Bose–Hubbard model on the diamond lattice at fixed chemical potential: moment bootstrap

Each site of the infinite diamond lattice holds any number of bosons, n = b†b. A site has 4 neighbours.
H = −Σ_⟨ij⟩ (b_i†b_j + h.c.) + 4 Σ n_i(n_i − 1) − 7 Σ n_i.
Bound e, the lowest energy per site over all particle numbers.

Bounds and proved ranges are rounded outwards (lower ends down, upper ends up). Gaps come from the rounded bounds.

For a first lower bound, dropping (b_i − b_j)†(b_i − b_j) ≥ 0 from every bond leaves 4n(n − 1) − 11n on each site. For n = 0, 1, 2, … this convex function starts 0, −11, −14, −9, 4, so e ≥ −14.

Trial states give the upper bounds −10.399 from a mean-field product with ⟨n⟩ = 1.70 and |⟨b⟩| = 1.18; −10.449 from a product of clusters of 4 sites.

The bootstrap works with the moments of a large periodic lattice's ground state, which stays a ground state when averaged over the space group, complex conjugation and the global phase. Let 1 be a neighbour of site 0, and average over the choices. Then
e = −7⟨n⟩ + 4⟨b†²b²⟩ − 4⟨b₀†b₁⟩.
Minimizing this under constraints that the ground state obeys gives a lower bound. For any operators O, the matrix ⟨O†O′⟩ is positive (positivity), and ⟨[H, O]⟩ = 0 (stationarity). As no O can lower the energy, the matrix G(O, O′) = ½⟨O†[H, O′] + O′†[H, O]⟩ is positive too (stability). For example,
G(b, b) = 7⟨n⟩ − 8⟨b†²b²⟩ + 4⟨b₀†b₁⟩
G(b†, b†) = −7 + 9⟨n⟩ + 8⟨b†²b²⟩ − 4⟨b₀†b₁⟩
G(n, n) = 4⟨b₀†b₁⟩
G(b², b²) = 6⟨b†²b²⟩ − 16⟨b†³b³⟩ + 8⟨b₀†²b₀b₁⟩
G(b†b², b†b²) = −⟨b†²b²⟩ − 17⟨b†³b³⟩ − 8⟨b†⁴b⁴⟩ + 8⟨b₀†²b₀b₁⟩ + 4⟨b₀†³b₀²b₁⟩
G(b†², b†²) = −12 + 72⟨n⟩ + 90⟨b†²b²⟩ + 16⟨b†³b³⟩ − 16⟨b₀†b₁⟩ − 8⟨b₀†²b₀b₁⟩
G(b, b†b²) = −⟨b†²b²⟩ − 8⟨b†³b³⟩ + 4⟨b₀†²b₀b₁⟩

The first rung is positivity for the operators 1, b₀², b₀³, and b, b† and n on site 0 and its 4 neighbours. Later rungs add stationarity and stability, which grow with the moments in use, and these groups of operators with their adjoints (not counting any that the first rung has):
hops (8 operators): b_i†b_j, n_j on bonds at site 0
far (24 operators): b within two steps
two-step (36 operators): b_i†b_k for two-step paths that contain site 0
cubics (42 operators): b_i, n_i b_i, n_i b_j, b_i†b_j² on the hops' bonds
pairs (17 operators): b_i², b_i b_j there
quartics (25 operators): b_i†²b_i², b_i†²b_i b_j, n_i n_j there
integers: ⟨O†(n₀ − m)(n₀ − m − 1)O′⟩ is positive, for m = 0…3 and O of degree 2 or less
Each dual certificate is checked in interval arithmetic. Its residual is controlled by a priori bounds ⟨b†ᵏbᵏ⟩ ≤ 2.4, 3.3, 3.4, 2.9, … for k = 1, 2, …, which follow from G(bᵏ, bᵏ) ≥ 0.

Each row keeps the earlier constraints. Where there was a choice, the first column shows the gap that each candidate would leave, and the best was taken. Gaps to −10.449 are relative to the size of the best trial state's hopping energy, which is 5.56.
gap if added | added | moments | largest matrix | e ≥ | gap | seconds (other candidates excluded)
– | first rung | 7 | 6 | −14.063 | 65% | 0.03
– | stationarity and stability | 11 | 6 | −14.063 | 65% | 0.03
hops 15%, far 65%, two-step 34%, cubics 23%, pairs 65%, quartics 47%, integers 64% | hops | 32 | 14 | −11.299 | 15% | 0.07
far 15%, two-step 11%, cubics 11%, pairs 12%, quartics 9.3%, integers 15% | quartics | 73 | 39 | −10.966 | 9.3% | 0.09
far 9.3%, two-step 6.7%, cubics 8.4%, pairs 9.3%, integers 8.9% | two-step | 129 | 75 | −10.820 | 6.7% | 0.2
far 6.4%, cubics 6.1%, pairs 6.6%, integers 6.6% | cubics | 193 | 75 | −10.786 | 6.1% | 0.7
far 5.1%, pairs 6.0%, integers 5.9% | far | 245 | 75 | −10.735 | 5.1% | 1
pairs 5.1%, integers 5.0% | integers | 251 | 75 | −10.729 | 5.0% | 1
– | pairs | 251 | 75 | −10.729 | 5.0% | 1
The last rung has 28 stationarity equations. Its gap is 11%* without quartics, 9.2% without stability, 6.4% without hops, 6.3% without cubics, 6.2% without two-step, 5.9% without far, 5.2% without stationarity, 5.1% without integers and still 5.0% without pairs. An asterisk means that the solver stalled short of the optimum, and the entry is the best that was certified with those constraints or some of them.

Some optimal moments of the first and last rungs follow. They are uncertified, and quantities at an optimum use their unrounded values. Extremizing a moment on the last rung, with the energy held below the best trial state's, proves a range for it. A dash marks a first-rung moment that isn't in e.
moment | first rung | last rung | proved range
⟨n⟩ | 1.88 | 1.72 | 1.59 to 1.84
⟨b†²b²⟩ | 1.64 | 1.75 | 1.43 to 2.04
⟨b₀†b₁⟩ | 1.88 | 1.42 | 1.23 to 1.52
⟨n₀n₁⟩ | – | 2.88 | 2.45 to 3.28
⟨b†³b³⟩ | – | 0.83 | 0.54 to 1.08
At the last optimum, G(b, b†b²)² ≤ G(b, b) G(b†b², b†b²) reads 0.753² ≤ 3.71 × 2.78. The density is strictly between 1 and 2, which excludes a Mott insulator of integer filling. In all, −10.729 ≤ e ≤ −10.449. Fitted to the last rung's moments, the operator A ≈ b₀ + 0.83n₀b₀ − 0.55 Σ_j b_j + 0.1n₀ Σ_j b_j − 0.11 Σ_j n_j b_j has ⟨A†A⟩ = 0.019 before rounding, against 1.7 for its first term alone, so its square is a nearly tight constraint.

With stationarity, stability, hops, quartics and two-step added, at other chemical potentials:
coefficient of Σ n | e ≥ | trial state's e | ⟨n⟩
−3 | −4.98 | −4.67 | 0.91 to 1.35
−5 | −7.64 | −7.29 | 1.18 to 1.62
−9 | −14.53 | −14.12 | 1.71 to 2.14
−11 | −18.76 | −18.31 | 1.97 to 2.40